A Delsarte–Yudin test of an eigenspace embedding of the Gosset graph as a ground state of 1/(r² + 2) on S²⁰

N = 56 classical particles lie on the unit sphere in ℝ²¹, and r is the chord between two. The energy E sums 1/(r² + 2) over all 1540 pairs, and E₀ is its minimum. The candidate is the vertices of the Gosset graph, which is distance-regular with intersection array {27, 10, 1; 1, 10, 27}, projected on the eigenspace −3 of its adjacency matrix and normalized.

Bounds are rounded outwards (lower ones down, upper ones up). Unlike other decimals, differences from a bound (also as percentages) use its printed value, and shares of the slack are rounded so that they add up.

A vertex has 27, 27, 1 others at graph distances 1, 2, 3. The eigenvalue equation for the inner products t_i at distance i reads 27t₁ = −3, 1 + 16t₁ + 10t₂ = −3t₁, 10t₁ + 16t₂ + t₃ = −3t₂, so they are −1/9, 1/9, −1. Their squares sum to 8/3 over all vertices, which confirms the dimension 56/(8/3) = 21.

With t = x·y = 1 − r²/2, a pair has f(t) = 1/(4 − 2t). The zonal polynomials of S²⁰ are P₁ = t, P₂ = (21t² − 1)/20, P₃ = (23t³ − 3t)/20, P₄ = (575t⁴ − 138t² + 3)/440, … Decimals are calculated from unrounded values, and then rounded.
t | partners n | f | P₂ | P₃ | P₄
−1 | 1 | 1/6 | 1 | −1 | 1
−1/9 | 27 | 9/38 | −1/27 | 11/729 | 227/72171
1/9 | 27 | 9/34 | −1/27 | −11/729 | 227/72171
So E/N = ½ Σ n f = 26567/3876. The candidate's structure factors S_k = 1 + Σ n P_k are S₁ = 0, S₂ = 0, S₃ = 0, S₄ = 5800/2673, so it's a 3-design. Any configuration's S_k are sums of squares, and for h = Σ c_k P_k,
2E/N = 56c₀ − h(1) + Σ n (f − h) + Σ_(k≥1) c_k S_k.
A bound needs h ≤ f and c₁, c₂, … ≥ 0.

Interpolating f at its own −1, −1/9, −1/9, 1/9, 1/9 gives Newton coefficients 1/6, 3/38, 27/722, 243/12274, 2187/208658, and h = 0.2530466 + 0.1291002 P₁ + (32364/521645) P₂ + (65610/2399567) P₃ + 0.008020447 P₄. It proves E₀/N ≥ 6.84552, and misses the candidate by (c₄S₄)/2 ≈ 0.0087.

In an ideal 3-design, the 55 partners would have Σt = −1, Σt² = 5/3, Σt³ = −1. Gauss quadrature puts them at the roots of 51t² + 30t − 1, that is at −0.6199, 0.0316, with weights 4.21, 50.79. Let h touch f nearby. The divided differences of f at −8/13, −8/13, 1/20, 1/20 are
order 0: 13/68, 13/68, 10/39, 10/39
order 1: 169/2312, 5/51, 200/1521
order 2: 65/1734, 100/1989
order 3: 50/2601
Newton's products expand as
t + 8/13 = 8/13 + P₁
(t + 8/13)² = 1513/3549 + (16/13) P₁ + (20/21) P₂
(t + 8/13)²(t − 1/20) = 2647/70980 + (8699/19435) P₁ + (307/273) P₂ + (20/23) P₃
So h = 0.2528568 + 0.1278373 P₁ + (40700/710073) P₂ + (1000/59823) P₃. The slack f − h = (50/2601)(t + 8/13)²(t − 1/20)²/(2 − t) is nonnegative on [−1, 1). Hence E₀/N ≥ (56c₀ − h(1))/2 ≈ (56 × 0.2528568 − 177675/390728)/2, and
6.85262 ≤ E₀/N ≤ 6.85424.

These bounds differ by 0.00162, which is 1.5% of the 0.105 saved over random positions. Of the slack, 32.5% comes from t = −1, 50.6% from t = −1/9 and 16.9% from t = 1/9. The candidate is not a ground state: numerical descent reaches a verified E/N ≤ 6.85397, which is below the candidate's E/N by 0.000261, or 16% of the gap. So 6.85262 ≤ E₀/N ≤ 6.85397.

Lower degrees give 6.813 (degree 1, contacts at −0.018) and 6.8473 (degree 2, contacts at −1, 0.012).